Band bottom of a rectangular array of quantum dots with plane group pg

A particle in the infinite continuum has H = −∇²/(4π²) + V. The cell is spanned by perpendicular vectors of lengths 1 and 1.5. With centres in fractional coordinates, V = −1 in discs of radius 0.12 centred at (0.05, 0.05) and (0.95, 0.55); V = −0.6 in discs of radius 0.17 centred at (0.45, 0.45) and (0.55, 0.95); and V = 0 elsewhere. Bound its least energy E₀.

Bounds are rounded outwards (lower ones down, upper ones up), and each term in a sum's upper bound is rounded up. Percentage widths come from the printed numbers.

The discs fill f = 2×π×0.12²/1.5 ≈ 0.0603186 and 2×π×0.17²/1.5 ≈ 0.121056 of the cell. So ⟨V⟩ ≈ −0.132952, its variance is σ² ≈ 0.08622, and −1 ≤ E₀ ≤ −0.1329. Wave vectors are listed in the reciprocal basis, so exp(2πi G·r) is periodic for integers G = (h, j), and |G|² = h² + (4/9)j². The ground state is periodic, and every wave but the constant has kinetic energy t = |G|² ≥ 4/9. Temple's bound fails, since 4/9 − 1 doesn't exceed ⟨V⟩. Capping all those t at 4/9 lowers H to 4/9 + V minus 4/9 times the projector on the constant. So E is a lower bound if 4/9 + V − E is positive, with harmonic mean at least 4/9. At E = −0.6058 that mean is 1/(0.0603186/(4/9 − 0.3942) + 0.121056/(4/9 + 0.0058) + 0.8186254/(4/9 + 0.6058)) ≈ 0.44468.

The Fourier coefficients are V(G) = Σ V f F S, where F = 2J₁(x)/x at x = 2π|G| × radius, and S is the mean of exp(−2πi G·r) over the centres. Let w sum |V(G)|² over a set of equivalent G, so that by Parseval the w total σ². Among the first shells, it vanishes for (0, 1) and (0, 3). Off the constant, H ≥ t − 1, so by the Schur complement any E below −5/9 with Σ w/(t − 1 − E) ≤ ⟨V⟩ − E is a lower bound. Try E = −0.5556, with F and w calculated from unrounded values:

G | count | t | x | F | S | w | w/(t − 0.4444) ≤
(1, 0) | 2 | 1 | 0.75, 1.07 | 0.931, 0.864 | 0.951, −0.951 | 7.94×10⁻⁵ | 0.00015
(1, 1) | 4 | 13/9 | 0.91, 1.28 | 0.901, 0.808 | −0.095 − 0.294i, −0.095 + 0.294i | 0.000472 | 0.00048
(0, 2) | 2 | 16/9 | 1.01, 1.42 | 0.879, 0.767 | 0.809 − 0.588i, 0.809 + 0.588i | 0.01548 | 0.01161
(1, 2) | 4 | 25/9 | 1.26, 1.78 | 0.815, 0.653 | 0.769 − 0.559i, −0.769 − 0.559i | 0.01167 | 0.00501
(2, 0) | 2 | 4 | 1.51, 2.14 | 0.741, 0.528 | 0.809, 0.809 | 0.009038 | 0.00255
(2, 1) | 4 | 40/9 | 1.59, 2.25 | 0.716, 0.487 | −0.182 − 0.559i, 0.182 − 0.559i | 0.007716 | 0.00193

The remaining 0.04176, or 48% of σ², has t ≥ 5 and adds at most 0.00917. The total, 0.03090, is under ⟨V⟩ − E ≥ 0.42264, so E₀ ≥ −0.5556, which beats −0.6058.

Now keep all waves below t = Λ, and write [g] for a function's matrix in them. Schur's bound subtracts ([V²] − [V]²)/(Λ − 1 − E) from [V]. Capping the kinetic energy at Λ replaces [V] by [1/(Λ + V − E)]⁻¹ − Λ + E, since a positive g is at least [1/g]⁻¹. Either way, E is a lower bound if t plus that matrix has no eigenvalue below E.

waves | Λ | Ritz (upper) | Schur | capped | width/(⟨V⟩ − E₀) | time
1 | 4/9 | −0.13 | −0.71 | −0.61 | 2049% | 6 ms
9 | 16/9 | −0.133 | −0.221 | −0.204 | 303% | 6 ms
27 | 52/9 | −0.1519 | −0.1626 | −0.1615 | 41% | 9 ms
65 | 136/9 | −0.1558 | −0.1576 | −0.1575 | 7.3% | 24 ms
199 | 388/9 | −0.15626 | −0.15664 | −0.15663 | 1.6% | 0.2 s
599 | 128 | −0.156379 | −0.156445 | −0.156445 | 0.28% | 3.4 s

So −0.156445 ≤ E₀ ≤ −0.156379. The table's percentages take ⟨V⟩ − E₀ as 0.023427. From 65 waves on, the width falls about as Λ^−1.5. The Ritz state has kinetic energy 0.026, and 8.8% and 16% of its weight in the two sets of discs, which fill 6.0% and 12%.

Second-order perturbation theory has Σw/t ≈ 0.00008 + 0.00033 + 0.00871 + 0.00420 + 0.00226 + 0.00174, plus at most 0.00836. Its energy, in [−0.1587, −0.1502], isn't placed on either side of E₀ by these bounds.

At other strengths:

V scaled by | ⟨V⟩ | capped, one wave | E₀ from 199 waves
−1 | 0.1330 | 0.0517 | [0.11419, 0.11444]
0.25 | −0.0332 | −0.0508 | [−0.03460, −0.03457]
1 | −0.1330 | −0.6058 | [−0.15663, −0.15626]
4 | −0.5318 | −3.5862 | [−1.065, −1.051]